10 to 77 nucleons held together by a nuclear force without exchange

N identical fermions move in the three-dimensional continuum at zero total momentum, with H = Σpᵢ²/2m + Σv(rᵢⱼ) over all pairs and v(r) = −140 exp(−1.45r). Units are MeV and fm, with ħ²/m = 41.47. They have four spin–isospin states. Bound the bottom E of the spectrum when these hold 3 + 3 + 2 + 2, 4 + 4 + 4 + 3, 9 + 9 + 8 + 8 or 20 + 19 + 19 + 19 particles.

Bounds are rounded outwards (lower ones down, upper ones up), with each boson energy in the summary rounded up. Gaps come from the printed numbers.

Pairs. At zero total momentum H is the sum over pairs of ap² + v with a = 82.94/N (Hall–Post), so an even pair is above that operator's lowest even level, and an odd pair above its lowest odd one (0 if there is none). Even pairs outnumber odd ones by at most Σ(column − row) over the Young diagram whose columns are the spin populations.
Stars. H is also half the sum, over each choice of a central particle, of the others moving independently around it in ap² + v with a = 41.47/(N − 1) (Lévy-Leblond). They must fill its levels by Pauli's rule. Let Fₙ be the sum of the lowest n states; labels such as 1p count the levels within a partial wave. A spin state with n particles then contributes [(N − n)Fₙ + nFₙ₋₁]/2.
Upper bounds come from determinants of oscillator orbitals, the lowest being exp(−r²/2s), filled in the order x, y, z, xx, xy, xz, yy, …. With Q quanta, their internal kinetic energy is 41.47(Q + (3/2)(N − 1))/2s, and their potential energy is a sum of Talmi integrals Iₖ, the means of v in the densities r²ᵏ exp(−r²/2s). As v is concave in r², any tangent α + λr² lies above it, and that solvable problem bounds E from the same side (envelope theory).

N = 3 + 3 + 2 + 2. At a = 8.294 the even and odd levels are at least −25.59 and −1.37. The diagram gives 5, so at least 20 of the 45 pairs are odd, and E ≥ 25 × (−25.59) + 20 × (−1.37) ≥ −668. At a ≈ 4.608 the lowest states are at or above −38.99 (1s) and −11.80 (1p ×3), so E ≥ 7 F₃ + 11 F₂ + 2 F₁ = 7 × (−62.59) + 11 × (−50.79) + 2 × (−38.99) ≥ −1075. The determinant has Q = 6 and ⟨H⟩ = 404.3325/s + (87/4)I₀ + (33/2)I₁ + (27/4)I₂. At s = 0.477, I₀, I₁, … ≈ −34.72, −20.68, −13.60, so ⟨H⟩ ≈ 848 − 1188 and E ≤ −340.

N = 4 + 4 + 4 + 3. At a ≈ 5.529 the even and odd levels are at least −34.81 and −8.09. The diagram gives 0, so on average at least 52.5 of the 105 pairs are odd, and E ≥ 52.5 × (−34.81) + 52.5 × (−8.09) ≥ −2253. At a ≈ 2.962 the lowest states are at or above −48.99 (1s) and −21.73 (1p ×3), so E ≥ 16.5 F₄ + 12 F₃ + 1.5 F₂ = 16.5 × (−114.18) + 12 × (−92.45) + 1.5 × (−70.72) ≥ −3100. The determinant has Q = 11 and ⟨H⟩ = 663.52/s + (165/4)I₀ + 45I₁ + (75/4)I₂. At s = 0.295, I₀, I₁, … ≈ −45.326, −30.067, −21.590, so ⟨H⟩ ≈ 2249.2 − 3627.5 and E ≤ −1378. The tangent at r = 1.14 has α ≈ −48.96 and λ ≈ 17.05, so E ≤ 105α + 32√(1244.1λ) ≤ −480.

N = 9 + 9 + 8 + 8. At a ≈ 2.439 the even and odd levels are at least −53.26 and −26.32. The diagram gives −79, so at least 320 of the 561 pairs are odd, and E ≥ 241 × (−53.26) + 320 × (−26.32) ≥ −21259. At a ≈ 1.257 the lowest states are at or above −67.04 (1s), −42.17 (1p ×3), −30.42 (2s) and −24.37 (1d ×5), so E ≥ 25 F₉ + 35 F₈ + 8 F₇ = 25 × (−321.45) + 35 × (−297.08) + 8 × (−272.71) ≥ −20616. The determinant has Q = 48 and ⟨H⟩ = (161733/80)/s + (2253/16)I₀ + (455/2)I₁ + (353/8)I₂ + 94I₃ + (873/16)I₄. At s = 0.157, I₀, I₁, … ≈ −60.045, −44.419, −34.850, −28.292, −23.501, so ⟨H⟩ ≈ 12877 − 24040 and E ≤ −11163. The tangent at r = 0.932 has α ≈ −60.73 and λ ≈ 28.19, so E ≤ 561α + 97.5√(2819.96λ) ≤ −6579.

N = 20 + 19 + 19 + 19. At a ≈ 1.077 the even and odd levels are at least −70.04 and −45.78. The diagram gives −589, so on average at least 1757.5 of the 2926 pairs are odd, and E ≥ 1168.5 × (−70.04) + 1757.5 × (−45.78) ≥ −162301. At a ≈ 0.5457 the lowest states are at or above −82.19 (1s), −60.92 (1p ×3), −49.36 (2s), −44.61 (1d ×5), −36.56 (2p ×3) and −31.59 (1f ×7), so E ≥ 28.5 F₂₀ + 97 F₁₉ + 28.5 F₁₈ = 28.5 × (−868.17) + 97 × (−836.58) + 28.5 × (−804.99) ≥ −128834. The determinant has Q = 171 and ⟨H⟩ = 5909.475/s + ⟨V⟩. At s = 0.0852, ⟨H⟩ ≈ 69360.0 − 150698.7 and E ≤ −81338. The tangent at r = 0.769 has α ≈ −71.49950 and λ ≈ 43.27924, so E ≤ 2926α + 285√(6386.38λ) ≤ −59372.

Summary. The first bound puts every pair in the even level. The gap is between the best lower bound and the upper one, relative to the size of the lower bound.
N | no Pauli rule | parity | stars | upper bound | gap
3 + 3 + 2 + 2 | −1152 | −668 | −1075 | −340 | 49% (parity)
4 + 4 + 4 + 3 | −3656 | −2253 | −3100 | −1378 | 39% (parity)
9 + 9 + 8 + 8 | −29879 | −21259 | −20616 | −11163 | 46% (stars)
20 + 19 + 19 + 19 | −204938 | −162301 | −128834 | −81338 | 37% (stars)
Subtracting the energy of a Gaussian state of as many bosons proves that antisymmetry costs at least −668 + 1094 = 426 for N = 10, −2253 + 3549 = 1296 for N = 15, −20616 + 29513 = 8897 for N = 34 and −128834 + 203662 = 74828 for N = 77.